Order of two Bloch levels at X in a rectangular lattice with plane group pg

A particle in the infinite continuum has H = −∇² + V, with

V = 0.1 C₁ + 0.2 C₂ − 0.05 C₃
C₁ = cos x
C₂ = sin x sin y
C₃ = sin 2y

The coordinates are the phases bᵢ·r of the cell's reciprocal basis, so ∇² = ∂x² + 0.75∂y², with energies in units of ħ²b₁²/2m. Reciprocal vectors G = (h, j) have integer entries, and |G|² = h² + 0.75j².

At Bloch vector k = (1/2, 0), sector A is even under (x, y) → (−x, y + π). Sector B is odd under (−x, y + π). Bound their lowest levels, E_A and E_B, and Δ = E_B − E_A.

Bounds are rounded outwards (lower ones down, upper ones up). Percentages, and bounds on Δ for this V, come from the printed numbers.

Term by term V ≥ −(0.1×1 + 0.2×1 + 0.05×1) = −0.35, and subdividing the cell proves V ≥ v = −0.246.

Sector A has symmetrized waves of kinetic energy 0.25, 1, 1, …, of which nine are needed.

function | kinetic energy t | mean square
f₁ = cos(x/2) | 0.25 | 1/2
f₂ = sin(x/2) sin y | 1 | 1/4
f₃ = sin(x/2) cos y | 1 | 1/4
f₄ = cos(3x/2) | 2.25 | 1/2
f₅ = sin(3x/2) sin y | 3 | 1/4
f₆ = cos(x/2) cos 2y | 3.25 | 1/4
f₇ = cos(x/2) sin 2y | 3.25 | 1/4
f₈ = cos(3x/2) cos 2y | 5.25 | 1/4
f₉ = sin(x/2) cos 3y | 7 | 1/4

C₁f₁ = (1/2) f₁ + (1/2) f₄
C₂f₁ = (1/2) f₂ + (1/2) f₅
C₃f₁ = f₇
Vf₁ = 0.05 f₁ + 0.1 f₂ + 0.05 f₄ + 0.1 f₅ − 0.05 f₇
C₁f₂ = −(1/2) f₂ + (1/2) f₅
C₂f₂ = (1/4) f₁ − (1/4) f₄ − (1/4) f₆ + (1/4) f₈
C₃f₂ = (1/2) f₃ − (1/2) f₉
Vf₂ = 0.05 f₁ − 0.05 f₂ − 0.025 f₃ − 0.05 f₄ + 0.05 f₅ − 0.05 f₆ + 0.05 f₈ + 0.025 f₉

So f₁ has energy θ = 0.25 + 0.05 = 0.3, and squared couplings (after normalization) w₂ = 0.1²/2 = 0.005, w₄ = 0.05² = 0.0025, w₅ = 0.1²/2 = 0.005 and w₇ = 0.05²/2 = 0.00125. Orthogonal to f₁ and f₂, H ≥ t + v ≥ 1 − 0.246 = 0.754. So E = 0.2882 is a lower bound if the Schur complement of H − E on f₁ and f₂ is nonnegative. Each other function lowers that by at most the product of its couplings over t + v − E, which leaves 1/2 × [[a, b], [b, c]], with
a = 0.0118 − 0.0025/1.7158 − 0.005/2.4658 − 0.00125/2.7158 ≥ 0.00785
c = 0.3309 − 0.0003125/0.4658 − 0.0025/1.7158 − 0.00125/2.4658 − 0.00125/2.7158 − 0.00125/4.7158 − 0.0003125/6.4658 ≥ 0.32749
|b| = |0.05 + 0.0025/1.7158 − 0.0025/2.4658| ≤ 0.05045
As a > 0 and ac ≥ b², E_A ≥ 0.2882. From above, f₁ + u f₂ has energy (0.3 + 0.1 u + 0.475 u²)/(1 + 0.5 u²), and u = −0.15 gives E_A ≤ 0.2924.

Sector B starts at t = 0.25, 1, 1, …, of which nine are needed.

function | t | mean square
g₁ = sin(x/2) | 0.25 | 1/2
g₂ = cos(x/2) cos y | 1 | 1/4
g₃ = cos(x/2) sin y | 1 | 1/4
g₄ = sin(3x/2) | 2.25 | 1/2
g₅ = cos(3x/2) sin y | 3 | 1/4
g₆ = sin(x/2) sin 2y | 3.25 | 1/4
g₇ = sin(x/2) cos 2y | 3.25 | 1/4
g₈ = sin(3x/2) cos 2y | 5.25 | 1/4
g₉ = cos(x/2) cos 3y | 7 | 1/4

C₁g₁ = −(1/2) g₁ + (1/2) g₄
C₂g₁ = (1/2) g₃ − (1/2) g₅
C₃g₁ = g₆
Vg₁ = −0.05 g₁ + 0.1 g₃ + 0.05 g₄ − 0.1 g₅ − 0.05 g₆
C₁g₃ = (1/2) g₃ + (1/2) g₅
C₂g₃ = (1/4) g₁ + (1/4) g₄ − (1/4) g₇ − (1/4) g₈
C₃g₃ = (1/2) g₂ − (1/2) g₉
Vg₃ = 0.05 g₁ − 0.025 g₂ + 0.05 g₃ + 0.05 g₄ + 0.05 g₅ − 0.05 g₇ − 0.05 g₈ + 0.025 g₉

Here θ = 0.25 − 0.05 = 0.2, and w₃ = 0.1²/2 = 0.005, w₄ = 0.05² = 0.0025, w₅ = 0.1²/2 = 0.005 and w₆ = 0.05²/2 = 0.00125. Keeping g₁ and g₃, with E = 0.1904 below 1 − 0.246:
a = 0.0096 − 0.0025/1.8136 − 0.005/2.5636 − 0.00125/2.8136 ≥ 0.00582
c = 0.4298 − 0.0003125/0.5636 − 0.0025/1.8136 − 0.00125/2.5636 − 0.00125/2.8136 − 0.00125/4.8136 − 0.0003125/6.5636 ≥ 0.42662
|b| = |0.05 − 0.0025/1.8136 + 0.0025/2.5636| ≤ 0.0496
As a > 0 and ac ≥ b², E_B ≥ 0.1904. From above, g₁ + u g₃ has energy (0.2 + 0.1 u + 0.525 u²)/(1 + 0.5 u²), and u = −0.12 gives E_B ≤ 0.1942.

So far −0.102 ≤ Δ ≤ −0.094, which already puts B lower. Now let P project on a sector's n functions of least kinetic energy, listed above or not. Ritz's upper bound ignores the rest. Schur's lower bound keeps the couplings to them, but lowers V to −0.246 among them. Aronszajn's lowers W = V + 0.246 ≥ 0 to WP(PWP)⁻¹PW, and also bounds the second level, which Temple's inequality needs.

sector | n | Ritz (upper) | Schur | Aronszajn | Temple | (upper − best lower)/splitting | time
A | 1 | 0.300 | 0.285 | 0.286 | 0.269 | 14% | 3 ms
A | 3 | 0.2924 | 0.2882 | 0.2883 | 0.2784 | 4.2% | 3 ms
A | 8 | 0.288727 | 0.288715 | 0.288715 | 0.288634 | 0.012% | 3 ms
A | 19 | 0.28871562 | 0.28871561 | 0.28871561 | 0.28871545 | 1.0×10⁻⁵% | 5 ms
B | 1 | 0.200 | 0.187 | 0.188 | 0.175 | 12% | 3 ms
B | 3 | 0.1942 | 0.1904 | 0.1905 | 0.1835 | 3.8% | 3 ms
B | 8 | 0.1908056 | 0.1907990 | 0.1907991 | 0.1907615 | 0.0066% | 3 ms
B | 19 | 0.19079941 | 0.19079939 | 0.19079939 | 0.19079928 | 2.0×10⁻⁵% | 4 ms

Hence −0.09791623 ≤ Δ ≤ −0.09791620, and B is lower. Among all the levels at this k (uncertified), E_A is band 2 and E_B is band 1.

First-order perturbation theory gives Δ = −0.1. Second order gives 0.3 − 0.005/0.75 − 0.0025/2 − 0.005/2.75 − 0.00125/3 ≈ 0.28985 for A, which is provably too high, by about 1.2% of |Δ|. For B it gives 0.2 − 0.005/0.75 − 0.0025/2 − 0.005/2.75 − 0.00125/3 ≈ 0.18985, which is provably too low, by about 0.97% of |Δ|.

By Hellmann–Feynman, ⟨C⟩ is a level's slope in that term's amplitude. The means in the converged states are uncertified, and the last column is proved.

term | mean in f₁ | in state A | in g₁ | in state B | Δ without the term
C₁ | 1/2 | 0.46 | −1/2 | −0.52 | [−0.000001, 0.000001]
C₂ | 0 | −0.10 | 0 | −0.08 | [−0.1000, −0.0999]
C₃ | 0 | 0.02 | 0 | 0.02 | [−0.0980, −0.0979]